Closed-form bounds for an open chain of 15 sites in the Hubbard model

The 15 sites have one orbital each, and the 14 bonds are 1–2–…–15. The Hamiltonian is H = −t Σ hᵢⱼ + U Σ nᵢ↑nᵢ↓, where hᵢⱼ = Σσ (c†ᵢσ cⱼσ + h.c.) hops along a bond. Here t = 1 and U = 6, so energies are in units of t.

We bracket E₀, the lowest energy of this finite lattice model with 15 electrons, from the bond graph and its spectrum. Working figures are rounded, while bounds come from interval arithmetic.

Bounds are rounded outwards (lower ones down, upper ones up), and working figures to the nearest. Gaps and percentages come from the printed bounds.

The graph is bipartite, with the eight sites 1, 3, 5, 7, 9, 11, 13 and 15 on one sublattice and seven on the other, so by Lieb's theorem the ground state has spin 1/2. Its adjacency matrix A has one zero eigenvalue, and the others are ±x, where y = x² solves y⁷ − 14y⁶ + 78y⁵ − 220y⁴ + 330y³ − 252y² + 84y − 8 = 0. So x = 1.9616, 1.8478, 1.6629, 1.4142, 1.1111, 0.7654 and 0.3902. Dropping the repulsion gives E₀ ≥ −2Σx ≥ −18.307.

Langer and Mattis's bound splits H − 22.5 by spin, into two copies of Tσ + 1.5Σsᵢ(nᵢσ − ½), where Tσ is one spin's hopping and sᵢ = 2nᵢ,−σ − 1 = ±1 is conserved. With s the diagonal matrix of those signs, each is at least −½tr√(A² + 2.25 − 1.5(As + sA)). Changing sign on one sublattice reverses only the last term, so by concavity it can be dropped:
E₀ ≥ 22.5 − tr√(A² + 2.25) ≈ 22.5 − 2(2.4694 + 2.3800 + 2.2395 + 2.0615 + 1.8667 + 1.6840 + 1.5499) − 1.5 = −7.5020, and the certified bound is E₀ ≥ −7.502.

Counting closed walks avoids the eigenvalues. From tr A² = 28, Jensen's inequality gives E₀ ≥ 22.5 − 15√(28/15 + 2.25) ≥ −7.935. The graph has 14 bonds, 13 two-bond paths and 12 three-bond paths, so tr A⁴ = 2×14 + 4×13 = 80 and tr A⁶ = 2×14 + 12×13 + 6×12 = 256. The Gauss rule with these moments of y = x² has nodes at the roots of 13y² − 50y + 24, 0.562 and 3.284, with weights 7.811 and 7.189. It can only overestimate √(y + 2.25), whose fourth derivative is negative, so E₀ ≥ −7.511, which recovers 98% of the 0.433 that Jensen lost.

For upper bounds, let the two spins fill the negative levels of −A with opposite staggered potentials ±Δ. At Δ = 2.7, with ω = √(x² + Δ²), each eigenvalue ±x contributes −x²/ω to the hopping energy and Δ/ω to the total staggered moment.

x | eigenvalues | ω | x²/ω | Δ/ω
1.9616 | 2 | 3.337 | 1.153 | 0.809
1.8478 | 2 | 3.272 | 1.044 | 0.825
1.6629 | 2 | 3.171 | 0.872 | 0.851
1.4142 | 2 | 3.048 | 0.656 | 0.886
1.1111 | 2 | 2.920 | 0.423 | 0.925
0.7654 | 2 | 2.806 | 0.209 | 0.962
0.3902 | 2 | 2.728 | 0.056 | 0.990
0.0000 | 1 | 2.700 | 0.000 | 1.000

The hopping energy is −8.826, and the moment per site is m = 0.8997. Each site's double occupancy is (1 − mᵢ²)/4, and uneven moments only lower the total, so this spin-density wave's repulsion is at most 22.5(1 − m²) ≈ 4.287, and E₀ ≤ −4.539. A self-consistent unrestricted determinant reaches −4.546, with |n↑ − n↓| = 0.94 (1, 15) and 0.89 (2, 3, 4, 5, 6, 7, 8, 9, 10, 11, 12, 13, 14) on the sites in brackets.

A product of singlets puts the two-electron ground state on 2–3, 4–5, 6–7, 8–9, 10–11, 12–13 and 14–15 (3 − √13 = −0.60555 each), and leaves one electron on site 1. The other seven bonds average to zero, so E₀ ≤ −4.238.

With the unrestricted determinant, −7.502 ≤ E₀ ≤ −4.546, a gap of 65% of that state's binding energy from separate sites. The ground state is also a trial state at any other U′, with energy E₀ + (U′ − 6)D, where D = Σ⟨nᵢ↑nᵢ↓⟩. Langer and Mattis's bound is −12.884 at U′ = 2 and −2.725 at U′ = 20, so (−2.725 + 4.546)/14 ≤ D ≤ (−4.546 + 12.884)/4. The mean double occupancy D/15 therefore lies between 0.008 and 0.139.